The one-dimensional exponential model of [Be–H]³⁺

Two electrons on a continuous line repel by w(r) = exp(−r/3), in atomic units. Fixed nuclei of charges 4 and 1 at x = −1.5 and 1.5 attract each with v(x) = −4 exp(−|x + 1.5|/3) − exp(−|x − 1.5|/3). E is the lowest singlet, and E′ the lowest triplet. Nuclear repulsion is not included.

Bounds, including those on v, orbital energies and Onsager's cost, are rounded outwards (lower ones down, upper ones up). Gaps and the percentage recovered come from the printed numbers.

Cutting the line at ±8 with Neumann conditions can only lower E, and v ≥ −0.501 outside. With one or two electrons out there, their repulsion dropped and the rest bounded as below, the energy is at least −3.492 − 0.501 = −3.993 or −2 × 0.501 = −1.002. So a lower bound for |x| < 8 holds on the whole line, up to −3.993.

At the nuclei, v(−1.5) = −4 − exp(−1) = −4.368 and v(1.5) = −4 exp(−1) − 1 = −2.472. Inside the cuts, orbitals 1 to 4 have energies of at least −3.492, −2.549, −2.023, −1.553. Dropping w gives E ≥ −2 × 3.492 = −6.984.

Onsager: w is positive definite, so the two electrons with countercharges 1.5 and 0.3 at −1.5 and 1.5 have energy ≥ 0, self-terms included. In place of their repulsion, v becomes −2.5 exp(−|x + 1.5|/3) − 0.7 exp(−|x − 1.5|/3), at a cost of ½(2 + 1.5² + 0.3²)w(0) + 0.45w(3) ≤ 2.336. The new levels inside the cuts give E ≥ −2 × 2.132 − 2.336 = −6.600, recovering 50% of w's effect (about 0.773).

A preliminary trial state gives E ≤ −6.21. Bazley's inequality w ≥ P[P(w + c)⁻¹P]⁻¹P − c holds for any projection P and shift c > 0. If P keeps the orbital products with energy under the cutoff −6.21 + c, all others stay at or above −6.21, and a finite matrix gives the bound. For the orbitals (1,1) alone, ⟨w⟩ ≈ 0.783 would become 1/0.7905 − 0.5 ≈ 0.765 at c = 0.5. The cutoff −5.71 keeps (1,1) and (1,2), where 1/(w + 0.5) ≈ [[0.790, −0.020], [−0.020, 0.856]]. From unrounded entries and orbital energies, H becomes [[−6.217, 0.029], [0.029, −5.370]], which gives −6.218. The best trial state's main configurations in the first eight orbitals have these uncertified weights.
orbitals | energy | in that matrix's lowest state | in the best trial state
(1,1) | −2 × 3.492 = −6.984 | 0.9988 | 0.9917
(1,3) | −3.492 − 2.023 = −5.515 | left out | 0.0040
(2,2) | −2 × 2.549 = −5.098 | left out | 0.0020
(1,2) | −3.492 − 2.549 = −6.041 | 0.0012 | 0.0012
(1,4) | −3.492 − 1.553 = −5.045 | left out | 0.0005
all others | – | under 0.0005 | 0.0006

Rayleigh–Ritz with walls at ±8 gives upper bounds, and gaps are relative to w's effect, 0.773.
c | cutoff | Neumann states | lower | upper | gap | time
0.5 | −5.71 | 2 | −6.218 | −6.199 | 2.5% | 30 ms
1.5 | −4.71 | 5 | −6.2120 | −6.2091 | 0.38% | 20 ms
3 | −3.21 | 17 | −6.21120 | −6.21045 | 0.097% | 30 ms
5 | −1.21 | 52 | −6.21103 | −6.21080 | 0.030% | 30 ms
10 | 3.79 | 164 | −6.210955 | −6.210908 | 0.0061% | 50 ms
30 | 23.79 | 586 | −6.2109390 | −6.2109338 | 0.00067% | 0.40 s
With fewer states, Neumann cuts at ±2 give −6.654 inside but only −7.443 outside, and walls there give −5.262. Neumann cuts at ±4 give −6.219 inside and −5.393 outside, and walls there give −6.203. Altogether −6.2109390 ≤ E ≤ −6.2109338.

The same method encloses the other state.
state | bound without w (inside the cuts) | main orbitals and weight | lower | upper | minus E
lowest triplet | −6.041 | (1,2), 98% | −5.4986059 | −5.4985993 | [0.7123279, 0.7123397]

Moving the two nuclei gives:
distance | nuclear repulsion | that plus E | E′ − E
2 | 4w(2) = 2.0537 | [−4.46882, −4.46880] | [0.74126, 0.74129]
2.5 | 4w(2.5) = 1.7384 | [−4.61668, −4.61667] | [0.71496, 0.71498]
3 | 4w(3) = 1.47151776 | [−4.7394213, −4.7394160] | [0.7123279, 0.7123397]
3.5 | 4w(3.5) = 1.2456 | [−4.84337, −4.84335] | [0.72332, 0.72336]
4.5 | 4w(4.5) = 0.8925 | [−5.00746, −5.00744] | [0.75513, 0.75517]
The total falls at each step outwards.